N-representability conditions beyond T1 and T2: 6 electrons in 6 orbitals of BeN⁺ at 2.80 Å

BeN⁺, with its nuclei 2.80 Å apart along z. We keep 6 electrons in 6 atom-centred combinations of ROHF/cc-pVTZ orbitals of the triplet, and freeze the other 4. They are 1 = s(N), 2 = s(Be), 3 = p(N→Be), 4 = px(N), 5 = py(N), 6 = pz(Be).

H = Σ h_pq E_pq + ½ Σ (pq|rs)(E_pq E_rs − δ_qr E_ps), where E_pq = a_p†a_q + b_p†b_q, and a and b annihilate up and down electrons. Our bounds are for this finite model, defined by these rounded integrals, with h_pq = h_qp, (pq|rs) = (qp|rs) = (rs|pq) and all others zero. All energies are in millihartree.
h11 = −3827, h22 = −1715, h33 = −3373, h44 = −3391, h55 = −3391, h66 = −1397, h12 = −53, h13 = −94, h16 = −87, h23 = 11, h26 = −193, h36 = −48
(11|11) = 708, (11|22) = 211, (11|33) = 682, (11|44) = 696, (11|55) = 696, (11|66) = 174, (22|22) = 384, (22|33) = 226, (22|44) = 212, (22|55) = 212, (22|66) = 338, (33|33) = 721, (33|44) = 655, (33|55) = 655, (33|66) = 185, (44|44) = 740, (44|55) = 665, (44|66) = 174, (55|55) = 740, (55|66) = 174, (66|66) = 385
(12|12) = 1, (13|13) = 137, (14|14) = 142, (15|15) = 142, (16|16) = 1, (23|23) = 4, (24|24) = 1, (25|25) = 1, (26|26) = 62, (34|34) = 37, (35|35) = 37, (36|36) = 2, (45|45) = 38, (46|46) = 1, (56|56) = 1
(11|12) = 4, (11|13) = −11, (11|16) = 10, (11|23) = −20, (11|26) = 45, (11|36) = −3, (22|12) = −7, (22|13) = 31, (22|16) = −6, (22|23) = 4, (22|26) = 33, (22|36) = 4, (33|12) = 4, (33|13) = 25, (33|16) = 9, (33|23) = −19, (33|26) = 52, (33|36) = −1, (44|12) = 2, (44|13) = 9, (44|16) = 9, (44|23) = −19, (44|26) = 45, (44|36) = −2, (55|12) = 2, (55|13) = 9, (55|16) = 9, (55|23) = −19, (55|26) = 45, (55|36) = −2, (66|12) = −4, (66|13) = 23, (66|16) = −9, (66|23) = 4, (66|26) = −28, (66|36) = −3
(12|13) = −7, (12|16) = 1, (12|26) = −2, (13|16) = −3, (13|23) = 6, (13|26) = 11, (13|36) = 6, (14|24) = 1, (14|34) = 9, (14|46) = 3, (15|25) = 1, (15|35) = 9, (15|56) = 3, (16|26) = 3, (16|36) = 1, (23|26) = 2, (23|36) = 2, (24|34) = −1, (24|46) = 1, (25|35) = −1, (25|56) = 1, (26|36) = 7

We want a narrow window on the energy E of the lowest triplet. What should we reach for if even the three-index conditions T1 and T2 aren't enough? The variational 2-RDM (two-electron reduced density matrix) lower bound, or bootstrap, is a semidefinite program. Its unknowns are the one- and two-body moments (expectation values), and it minimizes ⟨H⟩ under conditions that the true state meets. The moments that it finds, the minimizer, need not be those of any state. They can be taken real, and averaged over spin rotations and the changes of orbitals' signs that leave H unchanged. For an open shell, averaging over rotations makes the program smaller but the bound weaker. We start with the sum rules ⟨N⟩ = 6, ⟨E_pq N⟩ = 6⟨E_pq⟩ and ⟨S²⟩ = 2, and with ⟨O†O⟩ ≥ 0 for every O that removes two electrons (the P condition), adds two (Q) or moves one (G). Once we have added the three-index conditions, we set a target for the gap. At each step we try several further conditions, and keep the cheapest that meets the target, or else the cheapest that gains at least nine tenths as much as the best.

For orbital 1, say, n1 = E11, q1 = n1 − 1, S1 is its spin, and z1, s1 and d1 project on zero, single and double occupation. A configuration lists the number of electrons in each orbital. The upper bound comes from a trial state, here the lowest triplet eigenvector, at −12220.844. Its main configurations, with their weights rounded down, are 211110 79.5%, 220110 6.7%, 201111 6.0%, 111111 2.8%, 202110 1.4%, 210111 1.2%. Numbers are computed in floating point unless they are called proved. Proved bounds are rounded outwards. Unproved energies and gains can be off by 1 in their last digit, as we round them so that they add up. Working uses the printed numbers, an expectation value given without working uses the unrounded moments, and a 0 may be a small number rounded.

P, Q and G give −12230.815, which leaves a gap of 9.971. We show a few of the moments, rounded, in units of 10⁻⁴. We mostly pick ones that differ a lot from the trial state's, or that a test below depends on.
moment | meaning | trial state | minimizer
q2 | excess electrons in s(Be) | −136 | 466
z1 | s(N) empty | 20 | 114
q2n6 | excess electrons in s(Be) times electrons in pz(Be) | −746 | −1044
S1·S5 | spin correlation of s(N) and py(N) | 83 | 147
S2·S4 | spin correlation of s(Be) and px(N) | −3091 | −1983
S2·S5 | spin correlation of s(Be) and py(N) | −3091 | −1983
E32 | an electron from s(Be) to p(N→Be) | 4434 | 4943
Against the trial state, the minimizer changes the terms of H that move no electrons by +5.30. Among the others, it saves most on moving an electron from s(Be) to p(N→Be) (−6.46), then a pair from s(N) to p(N→Be) (−5.34), then a pair from s(Be) to pz(Be) (−2.37).

Erdahl's T1 condition is ⟨O†O + OO†⟩ ≥ 0 for any sum O of products of three annihilators. The three-body terms cancel. T2 is like T1, but for products of a creator followed by two annihilators. The negative eigenvalues of the whole T1 matrix, over spin orbitals, add up to −3983 in those units, with most weight on products of the orbitals 234 (22%), 235 (22%), 226 (10%) and 136 (5%). Those of T2 add up to −14159, led by 3†23 (7%), 3†34 (7%), 3†35 (7%) and 4†23 (5%).

To find the numbered tests, we scan thousands of simple inequalities at the minimizer, and pick a few that it breaks, favouring short ones with a large estimated gain.

(1) The spin of py(N) can couple to s(N) only while that holds one electron, and S1·S5 is −¾ in a singlet and ¼ in a triplet. So S1·S5 ≤ ¼ s1.
⟨¼ s1 − S1·S5⟩ = ¼(410) − 147 = −44.5, which is impossible. The trial state gives 25.2.

(2) X = q2 + n6, the electrons in s(Be) and pz(Be) less 1, takes integer values, so X² ≥ X.
⟨X⟩ = ⟨q2 + n6⟩ = 466 + 1412 = 1878
⟨X²⟩ = ⟨1 + n6 − s2 + 2 d6 + 2 q2n6⟩ = 10000 + 1412 − 8112 + 2(120) + 2(−1044) = 1452
⟨½X(X − 1)⟩ = ½(1452) − ½(1878) = −213, which is impossible. The trial state gives 149.

T2′ extends T2 by letting each of its two squares add its own single annihilators, on any of the same orbitals, to O.
Adding all of T1, which costs 2695, leaves 2.544. Adding all of T2′ as well, which costs 30201, leaves 0.338.

Step 1. Together they give −12221.182, which leaves a gap of 0.338. We set a target of 0.02.
moment | meaning | trial state | minimizer
S3·S6 | spin correlation of p(N→Be) and pz(Be) | −293 | −273
S4·S6 | spin correlation of px(N) and pz(Be) | −365 | −381
S5·S6 | spin correlation of py(N) and pz(Be) | −365 | −381
E32 | an electron from s(Be) to p(N→Be) | 4434 | 4448
E31E62 | electrons from s(N) to p(N→Be) and from s(Be) to pz(Be) | −826 | −908
Against the trial state, the minimizer changes the terms of H that move no electrons by +0.17. Among the others, it saves most on moving an electron from s(Be) to p(N→Be) (−0.20), then two electrons from s(N) and s(Be) to p(N→Be) and pz(Be) (−0.18), then a pair from s(Be) to pz(Be) (−0.08).

We can ask that a few orbitals have a positive reduced density matrix, with only the electron numbers and spins that the other orbitals can complete. Its higher moments are new unknowns, shared with any other condition on those orbitals. Three-positivity is ⟨O†O⟩ ≥ 0 for every O with terms of degree one and three, with the three-body moments as new unknowns.
A condition's cost is its number of Lagrange multipliers: one for an equation or inequality, and r(r + 1)/2 for each spin block with r rows, which makes 2034 for P, Q and G. Its least eigenvalue is that of its matrix at the current minimizer, in the moments' units, with a row for each distinct product of operators. Its gain is the rise in the bound when we add it and solve again. A density matrix has a row for each allowed state. Higher moments are chosen to make the least eigenvalue as large as possible, even where kept conditions share them.
To search for good orbitals for a type and size of condition, we find its least eigenvalue on up to 20 sets, and try those where it is lowest.
condition | cost | least eigenvalue | gain
density matrix of {2,3,6} | 103 | −0.55 | 0.145
density matrix of {1,2,3,6} | 813 | −0.21 | 0.226
density matrix of {2,3,4,6} | 813 | −0.18 | 0.146
density matrix of {2,3,5,6} | 813 | −0.18 | 0.146
density matrices of all triples | 2060 | −0.55 | 0.190
three-positivity on {1,2,3,6} | 5732 | −2.8 | 0.180
three-positivity on {1,2,3,4,6} | 21330 | −3.1 | 0.224
three-positivity on {1,2,3,5,6} | 21330 | −3.1 | 0.224
We keep the density matrix of {1,2,3,6}, and the gap falls to 0.112.

Step 2. The unit is now 10⁻⁵.
moment | meaning | trial state | minimizer
S1·S4 | spin correlation of s(N) and px(N) | 829 | 874
S1·S5 | spin correlation of s(N) and py(N) | 829 | 874
S4·S6 | spin correlation of px(N) and pz(Be) | −3654 | −3692
E32 | an electron from s(Be) to p(N→Be) | 44344 | 44418
E61 | an electron from s(N) to pz(Be) | 22453 | 22527

The Brillouin conditions are ⟨[H, E_pq]⟩ = 0, which holds in any eigenstate.
condition | cost | least eigenvalue | gain
Brillouin conditions | 15 | – | 0.000
density matrix of {1,3,5} | 103 | 0 | 0.000
density matrix of {1,2,4,6} | 813 | −0.69 | 0.042
density matrix of {1,2,5,6} | 813 | −0.69 | 0.042
density matrix of {1,3,5,6} | 813 | −0.35 | 0.016
three-positivity on {3,4,5,6} | 5732 | 0 | 0.000
three-positivity on {1,2,3,4,6} | 21330 | −7.8 | 0.043
three-positivity on {1,2,3,5,6} | 21330 | −7.8 | 0.043
We keep the density matrix of {1,2,4,6}, and the gap falls to 0.070.

Step 3.
moment | meaning | trial state | minimizer
S1·S5 | spin correlation of s(N) and py(N) | 829 | 861
S2·S3 | spin correlation of s(Be) and p(N→Be) | −41534 | −41669
S2·S4 | spin correlation of s(Be) and px(N) | −30905 | −30721
E31 | an electron from s(N) to p(N→Be) | 7530 | 7552
E32 | an electron from s(Be) to p(N→Be) | 44344 | 44443

condition | cost | least eigenvalue | gain
density matrix of {3,4,5} | 103 | 0 | 0.000
density matrix of {1,2,3,5} | 813 | −0.22 | 0.005
density matrix of {1,2,5,6} | 813 | −0.63 | 0.041
density matrix of {1,3,5,6} | 813 | −0.36 | 0.023
three-positivity on {3,4,5,6} | 5732 | 0 | 0.000
three-positivity on {1,2,3,4,6} | 21330 | −3.6 | 0.016
three-positivity on {1,2,3,5,6} | 21330 | −6.0 | 0.035
The last addition has raised the gain of the density matrix of {1,3,5,6} from 0.016 to 0.023. We keep the density matrix of {1,2,5,6}, and the gap falls to 0.029.

We stop here, as the bound is within 0.03 of the exact energy.

These three additions cost 2439, and fall short of the target. Leaving out each addition in turn would lose 0.185, 0.041 and 0.041. With our additions but without T2′, the gap would be 0.386. For the member of the multiplet with Sz = S, which S₊ annihilates, instead of the average over rotations, P, Q, G, T1 and T2′ alone would leave 0.020.

For the conditions that we kept, the Lagrange multipliers write H as a constant plus terms with nonnegative expectation values (a sum-of-squares certificate, too long to print). Rounding them and the trial state, checking in exact arithmetic and rounding the result outwards proves −12220.874 ≤ E ≤ −12220.844.
Evaluating the certificate in the trial state shows where the remaining gap is, rounded so as to add up: 0.001 in G, 0.015 in all of T2′, 0.001 in the density matrix of {1,2,3,6}, 0.006 in the density matrix of {1,2,4,6} and 0.006 in the density matrix of {1,2,5,6}. The other conditions have under 0.001 each.